Onsager's lower bound for Rn²⁺

The radon ion Rn²⁺ has 84 electrons and a fixed nucleus, with H = Σᵢ(−½∇ᵢ² − 86/rᵢ) + W (continuum, nonrelativistic, atomic units), where W sums 1/rᵢⱼ over 3486 pairs. Bound its lowest energy E by replacing W with a one-electron potential.

Bounds are rounded outwards (lower ones down, upper ones up). Gaps and percentages come from the printed numbers.

The Hartree–Fock determinant [Xe] 4f¹⁴ 5d¹⁰ 6s² 6p⁴ ³P gives E ≤ −21865. Its repulsion, 8184, is a spherical Hartree energy of 8571 less X = 387 for exchange and self-interaction. Dropping W leaves hydrogenic shells with 2, 8, 18, 32 and 24 electrons, so E ≥ −86²(2/2 + 8/8 + 18/18 + 32/32 + 24/50) ≥ −33135.

Smear each electron into a unit cloud ∝ exp(−|x − xᵢ|²/s²). By Newton's theorem two clouds repel by at most 1/rᵢⱼ, and the 84 clouds minus any screening charge σ have positive Coulomb energy, a square that we drop. If σ is a sum of Gaussians with charges q and radii a,

W ≥ Σᵢu(rᵢ) − D,  u(r) = Σq erf(r/√(a² + s²))/r − 1/(√(2π)s),  D = ΣΣqq′/√(π(a² + a′²)).

The electrons are now independent, so E is at least the sum of the 84 lowest levels of −½∇² − 86/r + u, less D. One Gaussian, with q = 62.7, a = 0.22 and s = 0.062, makes u = 62.7 erf(r/√0.052244)/r − 1/(0.062√(2π)) and D = 62.7²/(0.22√(2π)) ≤ 7128.90. Sturm counts bound the levels from below, per electron: 1s² −3395.71, 2s² −632.18, 2p⁶ −629.18, 3s² −156.10, 3p⁶ −150.80, 3d¹⁰ −139.40, 4s² −49.22, 4p⁶ −45.43, 4d¹⁰ −37.43, 5s² −27.88, 5p⁶ −26.38, 4f¹⁴ −25.24, 5d¹⁰ −23.39, 6s² −19.43, 5f⁴ −18.70, so E ≥ −16102.14 − 7128.90 ≥ −23232.

Mean radii run from 0.018 to 2.3, so let each electron take, at each r, the allowed s that makes u largest. Each row refits the parameters (the first four rows start from the later ones), and its gap is measured from −21865.

Gaussians in σ | total charge | allowed widths | E ≥ | gap | gap/X | seconds
1 | 62.7 | 0.062 | −23232 | 1367 | 3.53 | 1
6 | 83.81 | 0.048 | −22698 | 833 | 2.15 | 1
5 | 84 | 0.028, 0.1 | −22401 | 536 | 1.39 | 1
6 | 83.5 | 0.021, 0.052, 0.14 | −22326 | 461 | 1.19 | 1
1 | 62.5 | all | −22976 | 1111 | 2.87 | 0.6
2 | 74.3 | all | −22336 | 471 | 1.22 | 0.8
3 | 80.3 | all | −22261 | 396 | 1.02 | 2
4 | 82.8 | all | −22243 | 378 | 0.977 | 3
5 | 83 | all | −22241 | 376 | 0.972 | 4
6 | 84 | all | −22240 | 375 | 0.969 | 4

Of the first row's gap, more Gaussians alone remove 39%, free widths alone 19%, and both 73%.

With the single width 0.048, (q, a) = (4.7, 0.054), (0.61, 0.072), (15.2, 0.11), (32.2, 0.29), (22.4, 0.73), (8.7, 1.8) gives D ≤ 8065.70 and, per electron, the lower bounds 1s² −3321.90, 2s² −583.59, 2p⁶ −574.02, 3s² −145.60, 3p⁶ −137.70, 3d¹⁰ −119.73, 4s² −39.73, 4p⁶ −35.83, 4d¹⁰ −27.78, 4f¹⁴ −16.21, 5s² −14.25, 5p⁶ −12.83, 5d¹⁰ −10.32, 6s² −9.27, 6p⁴ −8.96, so E ≥ −14632.04 − 8065.70 ≥ −22698.

The last row's (q, a) = (1.5, 0.016), (5.1, 0.044), (14.4, 0.11), (31.7, 0.29), (21.6, 0.69), (9.7, 1.6) gives D ≤ 8549.86 (the unrounded sum of self-energies near 56.1, 236, 752, 1382, 270, 23.5 and cross terms near 184, 219, 185, 53.0, 10.3, 699, 622, 180, 34.9, 1661, 502, 98.3, 1032, 213, 136). At a few radii, with one term for each Gaussian and the smeared electron's self-energy last, adding the terms as rounded:

r | best s | u(r) | screened charge 86 − ru
0.01 | 0.012 | 78 + 124 + 146 + 123 + 35 + 7 − 33 = 480 | 81.2
0.03 | 0.018 | 46 + 107 + 142 + 123 + 35 + 7 − 22 = 438 | 72.9
0.1 | 0.037 | 15.0 + 50.3 + 111.9 + 117.7 + 35.0 + 6.8 − 10.8 = 325.9 | 53.4
0.3 | 0.087 | 5.0 + 17.0 + 47.9 + 88.6 + 33.0 + 6.8 − 4.6 = 193.7 | 27.9
1 | 0.31 | 1.50 + 5.10 + 14.40 + 31.67 + 20.27 + 5.96 − 1.29 = 77.61 | 8.4
3 | 1.2 | 0.50 + 1.70 + 4.80 + 10.56 + 7.18 + 3.12 − 0.33 = 27.53 | 3.4

Its lowest levels, beside those of the bare nucleus:

subshell | electrons | −86²/2n² | level ≥ | running sum
1s | 2 | −3698 | −3233.38 | −6466.76
2s | 2 | −925 | −556.26 | −7579.28
2p | 6 | −925 | −538.37 | −10809.50
3s | 2 | −411 | −137.84 | −11085.18
3p | 6 | −411 | −128.90 | −11858.58
3d | 10 | −411 | −111.78 | −12976.38
4s | 2 | −231 | −33.75 | −13043.88
4p | 6 | −231 | −29.66 | −13221.84
4d | 10 | −231 | −21.94 | −13441.24
4f | 14 | −231 | −11.28 | −13599.16
5s | 2 | −148 | −7.38 | −13613.92
5p | 6 | −148 | −5.86 | −13649.08
5d | 10 | −148 | −3.25 | −13681.58
6s | 2 | −103 | −1.59 | −13684.76
6p | 4 | −103 | −1.19 | −13689.52

So E ≥ −13689.52 − 8549.86 ≥ −22240, and the gap of 375 is 1.7% of the upper bound's size and 4.6% of the repulsion. Deleting each Gaussian in turn, without refitting, costs 54, 321, 1199, 2052, 368 and 26.

Evaluating each step in the determinant splits the gap (uncertified):

source | first row | last row
smearing | 551 | 161
square: clouds about their spherical mean | 307 | 208
square: that mean minus σ | 393 | 2
the rest: orbital relaxation, mesh and rounding | 116 | 4

The hole energy, u minus the potential of σ, stands in for exchange. Per electron:

orbital | ⟨r⟩ | s there | exchange | hole energy | ratio
1s | 0.018 | 0.014 | −30.2 | −46.3 | 1.5
2s | 0.074 | 0.030 | −12.6 | −21.9 | 1.7
2p | 0.062 | 0.027 | −12.5 | −24.3 | 1.9
3s | 0.18 | 0.058 | −6.41 | −11.6 | 1.8
3p | 0.18 | 0.058 | −6.28 | −12.2 | 1.9
3d | 0.15 | 0.050 | −6.12 | −12.9 | 2.1
4s | 0.40 | 0.11 | −3.44 | −6.22 | 1.8
4p | 0.40 | 0.11 | −3.29 | −6.28 | 1.9
4d | 0.40 | 0.11 | −3.01 | −6.21 | 2.1
4f | 0.40 | 0.11 | −2.55 | −5.96 | 2.3
5s | 0.86 | 0.26 | −1.43 | −2.78 | 1.9
5p | 0.91 | 0.28 | −1.28 | −2.63 | 2.1
5d | 1.1 | 0.35 | −0.947 | −2.24 | 2.4
6s | 2.1 | 0.76 | −0.413 | −0.968 | 2.3
6p | 2.3 | 0.84 | −0.346 | −0.835 | 2.4

Summed over the determinant's electrons, hole energies overshoot exchange by 32, 89, 114, 103, 24 and 3.1 in shells n = 1, 2, 3, 4, 5 and 6. The gap is 350 times the 6p orbital's binding energy, 1.07, far too coarse for ionization energies.